Quenched free energy of a disordered monomer–dimer gas on a ladder

Dimers cover bonds of an infinite two-leg ladder without sharing sites. A step adds a rung, with weight u for a dimer on it, and x for each dimer from it to the next rung. Steps are independently of type A with x = 4 or B with x = 2, equally likely, and u = 1 throughout. Bound γ = lim ⟨ln Z⟩/N = −βf per step.

Bounds are rounded outwards (lower ones down, upper ones up), and the gaps between them come from the printed numbers.

The state is the number of dimers that reach forward, 0, 1 or 2. From the old state (row) to the new (column), the transfer matrices are A = [2 8 16; 1 4 0; 1 0 0] and B = [2 4 4; 1 2 0; 1 0 0].

By Jensen, averaging Z itself bounds γ from above: (1/2)A + (1/2)B = [2 6 10; 1 3 0; 1 0 0] has the characteristic polynomial λ³ − 5λ² − 10λ + 30 and top eigenvalue 5.8326, so γ ≤ 1.7635. Multiplying each type's matrix by some c > 0 only adds ⟨ln c⟩ to γ, but can improve this annealed bound (Morita). Annealing shifts the types' frequencies to 0.604 and 0.396, and c = (2, 3) counters that. It gives [10 28 44; 5 14 0; 5 0 0]/2, with eigenvalue 13.9643, and subtracting (1/2) ln 2 + (1/2) ln 3 leaves γ ≤ 1.7407. Such weights on runs of 2, 3 and 4 steps give 1.740182, 1.740124 and 1.7401127. From below, ln Z is convex in the entries' logarithms, so each entry may be replaced by its geometric mean: [2 5.6569 8; 1 2.8284 0; 1 0 0] has eigenvalue 5.5352, and γ ≥ 1.7111.

End the product of matrices with the column e = (4, 1, 1), which doesn't change γ. A step M after the k steps W multiplies Z by a weighted mean of the ratios of WMe's components to We's, whatever came earlier. So the mean logarithms of the least and greatest ratio bound γ.
k = 0: Ae = (32, 8, 4): 4 to 8; Be = (16, 6, 4): 4 to 6. So ln 4 ≤ γ ≤ (1/2) ln 8 + (1/2) ln 6, or 1.386 ≤ γ ≤ 1.936.
k = 1: AAe = (192, 64, 32): 6 to 8; ABe = (144, 40, 16): 4 to 5; BAe = (112, 48, 32): 7 to 8; BBe = (72, 28, 16): 4 to 14/3. So (1/4) ln 6 + (1/2) ln 4 + (1/4) ln 7 ≤ γ ≤ (1/2) ln 8 + (1/4) ln 5 + (1/4) ln(14/3), or 1.627 ≤ γ ≤ 1.828.
k = 2: AAAe = (1408, 448, 192): 6 to 22/3; AABe = (864, 304, 144): 9/2 to 19/4; ABAe = (1120, 304, 112): 7 to 70/9; ABBe = (624, 184, 72): 13/3 to 23/5; BAAe = (768, 320, 192): 6 to 48/7; BABe = (512, 224, 144): 9/2 to 14/3; BBAe = (544, 208, 112): 7 to 68/9; BBBe = (320, 128, 72): 40/9 to 32/7. So 1.680 ≤ γ ≤ 1.767.
k = 3: AAAAe = (9472, 3200, 1408): 74/11 to 22/3; AAABe = (6464, 2080, 864): 9/2 to 65/14; AABAe = (6464, 2336, 1120): 202/27 to 70/9; AABBe = (3872, 1360, 624): 13/3 to 121/27; ABAAe = (7168, 2048, 768): 32/5 to 48/7; ABABe = (5120, 1408, 512): 32/7 to 88/19; ABBAe = (4544, 1376, 544): 284/39 to 68/9; ABBBe = (2816, 832, 320): 40/9 to 104/23; BAAAe = (5376, 2304, 1408): 7 to 22/3; BAABe = (3520, 1472, 864): 9/2 to 23/5; BABAe = (3904, 1728, 1120): 61/8 to 70/9; BABBe = (2272, 992, 624): 13/3 to 71/16; BBAAe = (3584, 1408, 768): 112/17 to 48/7; BBABe = (2496, 960, 512): 32/7 to 60/13; BBBAe = (2368, 960, 544): 37/5 to 68/9; BBBBe = (1440, 576, 320): 40/9 to 9/2. So 1.724 ≤ γ ≤ 1.757.

Gaps are relative to the plain annealed bound's excess over the last row's midpoint, 0.0234.
k | sequences | γ ≥ | γ ≤ | gap | time
3 | 16 | 1.724 | 1.757 | 141% | <0.01 s
4 | 32 | 1.730 | 1.745 | 64% | <0.01 s
5 | 64 | 1.7375 | 1.7434 | 25% | <0.01 s
6 | 128 | 1.7384 | 1.7410 | 11% | <0.01 s
7 | 256 | 1.7396 | 1.7408 | 5.1% | <0.01 s
8 | 512 | 1.73981 | 1.74027 | 2.0% | <0.01 s
10 | 2,048 | 1.740058 | 1.740140 | 0.35% | 0.01 s
12 | 8,192 | 1.740100 | 1.740116 | 0.068% | 0.05 s
14 | 32,768 | 1.7401083 | 1.7401112 | 0.012% | 0.2 s
16 | 131,072 | 1.74010978 | 1.74011029 | 0.0022% | 0.8 s

The periodic chain AB = [28 24 8; 6 12 4; 2 4 4] grows at 1.7828 per step, above γ. Long pure stretches, with eigenvalues 6.9786 and 4.4940, give 1.7228, below γ.